Onsager's bound for 8 fermions with four internal states around a charge 8

In atomic units and in the continuum, eight fermions of unit mass, each with four internal states, around a fixed charge 8 have H = Σ (pᵢ²/2 − 8/rᵢ) + Σ 1/rᵢⱼ, with 28 pairs. Bound the lowest energy E.

Final and intermediate bounds are rounded outwards (lower ones down, upper ones up), with their coefficients rounded in the safe direction. Gaps and percentages come from the printed numbers.

1. Bare shells. The repulsion is positive and can be dropped. The levels −32/n², with 4n² places each, fill as 4, 4, so E ≥ −32·(4 + 4/4) = −160.

2. Screened shells. Let v = δ/(e^(δr) − 1). Lowering the centrifugal 1/r² to v² + δv makes −8v solvable (Eckart), with levels −(8/n − nδ/2)²/2 for all ℓ < n. Once n²δ ≥ 16 a level counts as 0, which is higher. Their filled sum is at least
S = −2(8 − δ/2)² − 2(4 − δ)² = −160 + 32δ − 5δ²/2.
A cloud with potential Q(1/r − v) turns p²/2 − 8/r into Q/8 of the screened operator plus 1 − Q/8 of the bare one, and each is filled separately.

3. One kernel for everything. The kernel w = 1/r − v has a positive Fourier transform (Mathieu's inequality), and w(0) = δ/2. So the w-energy of 8 unit charges and a central −Q, self-energies included, isn't negative: Σ 1/rᵢⱼ ≥ QΣ w(rᵢ) − (8 + Q²)δ/4. Here and below, the rows show the best Q from a scan of integers, and a few others.
Q = 4: E ≥ (1/2)S − (1/2)·160 − (8/4 + 16/4)δ ≥ −160 + 10δ − 1.25δ², at least −140 for δ = 4.
Q = 6: E ≥ (3/4)S − (1/4)·160 − (8/4 + 36/4)δ ≥ −160 + 13δ − 1.875δ², at least −137.47 for δ = 3.5.
Q = 8: E ≥ S − (8/4 + 64/4)δ ≥ −160 + 14δ − 2.5δ², at least −140.4 for δ = 2.8.

4. Onsager's inequality. The kernel (1 − e^(−μr))/r < 1/r is positive definite, and completing its square about a potential u(r)/r with u(0) = 0 gives Σ 1/rᵢⱼ ≥ Σ u(rᵢ)/rᵢ − ½∫(u′² + u″²/μ²)dr − 4μ. For u = Q(1 − rv) the integral term is Q²(δ + δ³/(5μ²))(15 − π²)/36, and (15 − π²)/36 < 1/7. The best μ/δ is near (Q²/70)^(1/3).
Q = 4, μ = 0.61δ: E ≥ (1/2)S − (1/2)·160 − (16/7 + 16/(35·0.61²) + 8·0.61/2)δ ≥ −160 + 10.04δ − 1.25δ², at least −139.84 for δ = 4.
Q = 6, μ = 0.8δ: E ≥ (3/4)S − (1/4)·160 − (36/7 + 36/(35·0.8²) + 8·0.8/2)δ ≥ −160 + 14.05δ − 1.875δ², at least −133.69 for δ = 3.7.
Q = 8, μ = 0.97δ: E ≥ S − (64/7 + 64/(35·0.97²) + 8·0.97/2)δ ≥ −160 + 17.03δ − 2.5δ², at least −131.00 for δ = 3.4.

5. A trial state. For this bound, take the filling 1s⁴ 2p⁴, which needn't be the atom's own. Average over determinants and drop exchange. By Newton's theorem each pair repels by at most ⟨1/r⟩ of its later member, so each subshell sees a point charge Z* and can be hydrogenic. Within a nodeless one there is a further factor 1 − C(4n, 2n)/16ⁿ, at most 5/8 for 1s and 0.73 for 2p.
1s⁴: Z* = 8 − 1.5·5/8 = 7.0625, energy −4·7.0625²/2 ≤ −99.75
2p⁴: Z* = 8 − 4 − 1.5·0.73 = 2.905, energy −4·2.905²/8 ≤ −4.21
The sum gives E ≤ −103.96.

Result: −131.00 ≤ E ≤ −103.96. Relative to the trial state's total binding, 103.96, the gaps are 53.9% (no repulsion), 32.2% (Onsager, one kernel) and 26.0% (Onsager). Screening with Q = 8 closes 51.7% of the first gap.

Second case. Eight fermions of unit mass, each with four internal states, around a fixed charge 9 have H = Σ (pᵢ²/2 − 9/rᵢ) + Σ 1/rᵢⱼ, with 28 pairs.

1. Bare shells. The levels −81/(2n²), with 4n² places each, fill as 4, 4, so E ≥ −(81/2)·(4 + 4/4) = −202.5.

2. Screened shells. Their filled sum is at least
S = −2(9 − δ/2)² − 2(9/2 − δ)² = −405/2 + 36δ − 5δ²/2.

3. Onsager's inequality. The kernel (1 − e^(−μr))/r < 1/r is positive definite, and completing its square about a potential u(r)/r with u(0) = 0 gives Σ 1/rᵢⱼ ≥ Σ u(rᵢ)/rᵢ − ½∫(u′² + u″²/μ²)dr − 4μ. The best μ/δ is near (Q²/70)^(1/3).
Q = 4, μ = 0.61δ: E ≥ (4/9)S − (5/9)·202.5 − (16/7 + 16/(35·0.61²) + 8·0.61/2)δ ≥ −202.5 + 10.04δ − 1.112δ², at least −179.9 for δ = 4.5.
Q = 6, μ = 0.8δ: E ≥ (2/3)S − (1/3)·202.5 − (36/7 + 36/(35·0.8²) + 8·0.8/2)δ ≥ −202.5 + 14.05δ − 1.667δ², at least −172.9 for δ = 4.2.
Q = 8, μ = 0.97δ: E ≥ (8/9)S − (1/9)·202.5 − (64/7 + 64/(35·0.97²) + 8·0.97/2)δ ≥ −202.5 + 17.03δ − 2.223δ², at least −169.9 for δ = 3.8.
Q = 9, μ = δ: E ≥ S − (81/7 + 81/(35·1²) + 8·1/2)δ ≥ −202.5 + 18.11δ − 2.5δ², at least −169.8 for δ = 3.6.

4. A trial state.
1s⁴: Z* = 9 − 1.5·5/8 = 8.0625, energy −4·8.0625²/2 ≤ −130.0
2p⁴: Z* = 9 − 4 − 1.5·0.73 = 3.905, energy −4·3.905²/8 ≤ −7.6
The sum gives E ≤ −137.6.

Result: −169.8 ≤ E ≤ −137.6. Relative to the trial state's total binding, 137.6, the gaps are 47.2% (no repulsion) and 23.4% (Onsager). Screening with Q = 9 closes 50.4% of the first gap.